Casimir inequalities for the spin-1 Heisenberg ladder with decorated rungs

Each cell n ∈ ℤ has spins aₙ, bₙ and cₙ of length 1 (ħ = 1), and

H = Σₙ [aₙ·aₙ₊₁ + cₙ·cₙ₊₁ + aₙ·bₙ + bₙ·cₙ].

Bound the ground-state energy per cell, e, in exact rationals by adding angular momenta.

Bounds and percentage ranges are rounded outwards (lower ends down, upper ends up). The gap and percentages come from the printed bounds.

Averaged over n, let x = ⟨aₙ·aₙ₊₁ + cₙ·cₙ₊₁⟩/2 and y = ⟨aₙ·bₙ + bₙ·cₙ⟩/2, so that e = 2x + 2y. A block here is two groups of spins, with one coupling inside each and one between them. The pairs in a group of total length A add up to [A(A + 1) − Σs(s + 1)]/2, and groups of lengths A ≥ B have a scalar product in [−B(A + 1), AB]. A block's lowest level, averaged over its images under the lattice's symmetries, is a linear inequality on the means, and a linear program combines these.

Single bonds give x ≥ −2 and y ≥ −2, so e ≥ −4 − 4 = −8.

Blocks of three spins:
- a₁·(b₁ + a₂) ≥ −1×(2 + 1), so x + y ≥ −3 (the last optimum had −4).
Then e = 2(x + y) ≥ −6. An optimal point is x = −3/2, y = −3/2.

Blocks of up to four spins:
- a₂·(a₁ + b₂ + a₃) ≥ −1×(3 + 1), so 2x + y ≥ −4 (was −9/2).
- b₁·(a₁ + c₁) ≥ −1×(2 + 1), so y ≥ −3/2.
Then e = (2x + y) + y ≥ −4 − 3/2 = −11/2 = −5.5. An optimal point is x = −5/4, y = −3/2. Such blocks of five or six gain nothing in x and y alone.

All two-group blocks of up to six among seven consecutive spins (ordered a₁, b₁, c₁, a₂, …), with 10 unknowns, stay at −11/2.

From above, take products of blocks in which two groups at full length are coupled to their least total spin. The projection theorem gives the moments, and a bond between blocks has their product. Periods of 1, 2 and 3 cells were searched.
- Single spins, repeated every two cells: point a₁, c₁, b₂ up and b₁, a₂, c₂ down. Then x = −1 and y = −1, so e ≤ −4.
- Pairs: nothing lower was found.
- Up to five spins, repeated every two cells: couple a₁ + c₁ (spin 2) with b₁ to total spin 1, pointing up, so that, for example, ⟨a₁·b₁⟩ = −3/2, ⟨aᶻ₁⟩ = 3/4 and ⟨bᶻ₁⟩ = −1/2; likewise a₂ + c₂ with b₂, pointing down. Then x = −9/16 and y = −3/2, so e ≤ −33/8 = −4.125.

Numerically, weighted clusters of 8 spins certify e ≥ −5.326 (0.1 s for the best cluster tried), and a matrix-product state of bond dimension 32 certifies e ≤ −5.030 (1 s). The gap between the rational bounds −11/2 and −33/8 is 1.38, about 27% of |e| ≈ 5.030. By the numerical bounds, the rational lower bound's own error is 12 to 35% of that gap.

The matrix-product state has x = −1.1607 and y = −1.3545 (uncertified). Its excess over −11/2, which includes its own error, is the sum of each inequality's slack times its multiplier:

inequality | slack | multiplier | product
2x + y ≥ −4 | 0.3241 | 1 | 0.3241
y ≥ −3/2 | 0.1455 | 1 | 0.1455

These products, from the rounded means, add up to 0.4696.

With coupling J on the y bonds, e = 2x + 2Jy. Other blocks then matter too:
- a₂·(a₁ + a₃) ≥ −1×(2 + 1), so x ≥ −3/2.

J | optimal x, y | e ≥
0 to 1/2 | −3/2, −1 | −3 − 2J
1/2 to 4 | −5/4, −3/2 | −5/2 − 3J